An electron in an island with two mirror planes and 11 facets

In nm, the crystal is cut out by z ≥ 0, x ≤ 4, x + z ≤ 5, y + z ≤ 4 and x + y + z ≤ 6, with their images under sign changes of x and y. Bound the lowest eigenvalue λ of the continuum −∇² with hard walls, and the confinement energy 38.1λ/m meV for an effective mass of m = 0.067 electron masses.

Bounds are rounded outwards (lower ones down, upper ones up). Gaps, percentages and energies in meV come from the printed bounds.

facet | copies | corners | area | distance from (0, 0, 2) | copies×area/distance
z = 0 | 1 | (−4, −2, 0), (−2, −4, 0), (2, −4, 0), (4, −2, 0), (4, 2, 0), (2, 4, 0), (−2, 4, 0), (−4, 2, 0) | 56 | 2 | 28
x = 4 | 2 | (4, −2, 0), (4, 2, 0), (4, 1, 1), (4, −1, 1) | 3 | 4 | 3/2
x + z = 5 | 2 | (4, −1, 1), (4, 1, 1), (2, 1, 3), (1, 0, 4), (2, −1, 3) | 5√2 | 3√2/2 | 20/3
y + z = 4 | 2 | (−2, 4, 0), (−2, 1, 3), (−1, 0, 4), (1, 0, 4), (2, 1, 3), (2, 4, 0) | 15√2 | √2 | 30
x + y + z = 6 | 4 | (4, 2, 0), (2, 4, 0), (2, 1, 3), (4, 1, 1) | 4√3 | 4√3/3 | 12

The volume is 112/3 + 8 + 10 + 20 + 64/3 = 290/3, and a ball of that volume has a lower level (Faber–Krahn), so λ ≥ 1.217. A trial state that is constant on scaled copies of the surface gives λ ≤ π²Σ(area/distance)/(3×volume) ≈ π²×78.167/(3×96.667), at most 2.661.

The section at height z has the area S = 56 − 16z for 0 ≤ z ≤ 1, 62 − 24z + 2z² for 1 ≤ z ≤ 3 and 80 − 36z + 4z² for 3 ≤ z ≤ 4. By Faber–Krahn in the plane it costs at least V = (2.4048255…)²π/S, so the lowest level of −f″ + Vf is a lower bound. With each slab's least V, integrate −f″ + Vf = 1.46f downwards from f(4) = 0:

down to z | largest S | V ≥ | −f′/f
3.75 | 1.250 | 14.5 | 5.03
3.5 | 3.000 | 6.05 | 2.83
3.25 | 5.250 | 3.46 | 1.97
3 | 8.000 | 2.27 | 1.46
2.75 | 11.13 | 1.63 | 1.10
2.5 | 14.50 | 1.25 | 0.822
2.25 | 18.13 | 1.00 | 0.585
2 | 22.00 | 0.825 | 0.369
1.75 | 26.13 | 0.695 | 0.160
1.5 | 30.50 | 0.595 | −0.058
1.25 | 35.13 | 0.517 | −0.303
1 | 40.00 | 0.454 | −0.607
0.75 | 44.00 | 0.412 | −1.04
0.5 | 48.00 | 0.378 | −1.79
0.25 | 52.00 | 0.349 | −3.81
0 | 56.00 | 0.324 | −169

With no node, λ ≥ 1.46. Among states even under x → −x and y → −y, Liu's Crouzeix–Raviart bound (11072 faces) puts the first two levels above 1.65 and 3.07. Given the second, Lehmann–Goerisch turns each Ritz upper bound into a lower one, here with polynomials on 80 tetrahedra:

degree | functions | lower | upper | gap/upper | time
2 | 94 | 1.72 | 1.93 | 11% | 20 ms
3 | 329 | 1.8348 | 1.8405 | 0.31% | 30 ms
4 | 796 | 1.83772 | 1.83850 | 0.042% | 80 ms
6 | 2746 | 1.838157 | 1.838239 | 0.0045% | 0.5 s

With 1.838157 ≤ λ ≤ 1.838239, the energy is 1045.28 to 1045.33 meV, of which Faber–Krahn proves 66% and the slices 79%. The lowest level that is odd under x → −x lies in [2.6570, 2.6593], by the same method, so it is 465.5 to 467.0 meV higher. The lowest level that is odd under y → −y lies in [3.3712, 3.3781], by the same method, so it is 871.7 to 875.7 meV higher.